Nine particles with a Coulomb-plus-linear potential: the lowest level of each permutation symmetry

Nine particles of equal mass move in the three-dimensional continuum at zero total momentum, with H = Σpᵢ²/2m + Σv(rᵢⱼ) over 36 pairs and v(r) = r − 2/r. Units are ħ = m = 1. Functions of their positions are sorted by Young diagrams, from the symmetric [9] to the antisymmetric [1,1,1,1,1,1,1,1,1]. Bound the bottom E of the spectrum for each diagram with at most four rows. Which orderings follow?

Bounds are rounded outwards (lower ones down, upper ones up). Gaps come from the printed numbers.

Pairs. At zero total momentum H is the sum over pairs of ap² + v with a = 2/9 (Hall–Post), so an even pair is above that operator's lowest even level, and an odd pair above its lowest odd one. These are at least −4.175 and −0.185. On average, even pairs outnumber odd ones by the diagram's content, Σ(column − row).
Stars. H is also half the sum, over each choice of a central particle, of the others moving independently around it in ap² + v with a = 1/8 (Lévy-Leblond). They must fill its levels as if each column of the diagram were one kind of fermion. Let Fₙ be the sum of the lowest n states; labels such as 1p count the levels within a partial wave. A column of length n then contributes [(9 − n)Fₙ + nFₙ₋₁]/2. The lowest states are at or above −7.814 (1s) and −1.419 (1p ×3).
diagram | content | even, odd pairs | pairs: E ≥
[9] | 36 | 36, 0 | −150.3
[8,1] | 27 | 31.5, 4.5 | −132.4
[7,2] | 20 | 28, 8 | −118.4
[7,1,1] | 18 | 27, 9 | −114.4
[6,3] | 15 | 25.5, 10.5 | −108.5
[6,2,1] | 12 | 24, 12 | −102.5
[6,1,1,1] | 9 | 22.5, 13.5 | −96.5
[5,4] | 12 | 24, 12 | −102.5
[5,3,1] | 8 | 22, 14 | −94.5
[5,2,2] | 6 | 21, 15 | −90.5
[5,2,1,1] | 4 | 20, 16 | −86.5
[4,4,1] | 6 | 21, 15 | −90.5
[4,3,2] | 3 | 19.5, 16.5 | −84.5
[4,3,1,1] | 1 | 18.5, 17.5 | −80.5
[4,2,2,1] | −1 | 17.5, 18.5 | −76.5
[3,3,3] | 0 | 18, 18 | −78.5
[3,3,2,1] | −3 | 16.5, 19.5 | −72.5
[3,2,2,2] | −6 | 15, 21 | −66.6
Stars beat pairs for none of these; for [3,2,2,2] they give 5 F₄ + 4 F₃ + 4 F₁ ≥ −134.3.

Upper bounds come from one determinant for each column, a product that has exactly that symmetry because the columns fill nested sets of oscillator orbitals, the lowest being exp(−r²/2s), filled in the order x, y, z, xx, xy, xz, yy, …. With Q quanta, their internal kinetic energy is (Q + 12)/2s, and their potential energy is a sum of Talmi integrals Iₖ, the means of v in the densities r²ᵏ exp(−r²/2s). As v is concave in r², any tangent α + λr² lies above it, and that solvable problem bounds E from the same side (envelope theory). The gap to the best lower bound is relative to the trial state's kinetic energy.
diagram | Q | ⟨V⟩ | s | E ≤ | envelope: E ≤ | gap
[9] | 0 | 36I₀ | 0.0403 | −125.7 | −54.9 | 17%
[8,1] | 1 | (63/2)I₀ + (9/2)I₁ | 0.0501 | −102.8 | −41.6 | 23%
[7,2] | 2 | (111/4)I₀ + (15/2)I₁ + (3/4)I₂ | 0.061 | −84.0 | −30.4 | 30%
[7,1,1] | 2 | 27I₀ + 9I₁ | 0.0614 | −83.0 | −30.4 | 28%
[6,3] | 3 | (99/4)I₀ + 9I₁ + (9/4)I₂ | 0.0726 | −68.5 | −20.8 | 39%
[6,2,1] | 3 | (47/2)I₀ + (23/2)I₁ + I₂ | 0.0735 | −67.0 | −20.8 | 35%
[6,1,1,1] | 3 | (45/2)I₀ + (27/2)I₁ | 0.0742 | −65.8 | −20.8 | 30%
[5,4] | 4 | (45/2)I₀ + 9I₁ + (9/2)I₂ | 0.0848 | −55.6 | −12.3 | 50%
[5,3,1] | 4 | (83/4)I₀ + (25/2)I₁ + (11/4)I₂ | 0.0862 | −53.6 | −12.3 | 44%
[5,2,2] | 4 | 20I₀ + 14I₁ + 2I₂ | 0.0868 | −52.8 | −12.3 | 41%
[5,2,1,1] | 4 | (77/4)I₀ + (31/2)I₁ + (5/4)I₂ | 0.0874 | −51.9 | −12.3 | 38%
[4,4,1] | 5 | (75/4)I₀ + 12I₁ + (21/4)I₂ | 0.0992 | −42.3 | −4.8 | 56%
[4,3,2] | 5 | (35/2)I₀ + (29/2)I₁ + 4I₂ | 0.1 | −41.0 | −4.8 | 51%
[4,3,1,1] | 5 | (67/4)I₀ + 16I₁ + (13/4)I₂ | 0.101 | −40.2 | −4.8 | 48%
[4,2,2,1] | 5 | 16I₀ + (35/2)I₁ + (5/2)I₂ | 0.102 | −39.4 | −4.8 | 45%
[3,3,3] | 6 | 15I₀ + 15I₁ + 6I₂ | 0.115 | −30.3 | 2.0 | 62%
[3,3,2,1] | 6 | (55/4)I₀ + (35/2)I₁ + (19/4)I₂ | 0.116 | −29.0 | 2.0 | 56%
[3,2,2,2] | 6 | (51/4)I₀ + (39/2)I₁ + (15/4)I₂ | 0.117 | −28.1 | 2.0 | 50%

What follows. The bounds order 41 of the 153 pairs of diagrams, through chains of these steps: [9] is below [7,2], [7,1,1], [6,3], [6,2,1], [6,1,1,1], [5,4], [5,3,1], [5,2,2], [5,2,1,1], [4,4,1] and [4,3,2]; [8,1] is below [6,2,1], [6,1,1,1], [5,4], [5,3,1], [5,2,2], [5,2,1,1], [4,4,1], [4,3,2], [4,3,1,1], [4,2,2,1], [3,3,3] and [3,3,2,1]; [7,2] and [7,1,1] are below [4,3,1,1], [4,2,2,1], [3,3,3], [3,3,2,1] and [3,2,2,2]; [6,3] and [6,2,1] are below [3,2,2,2].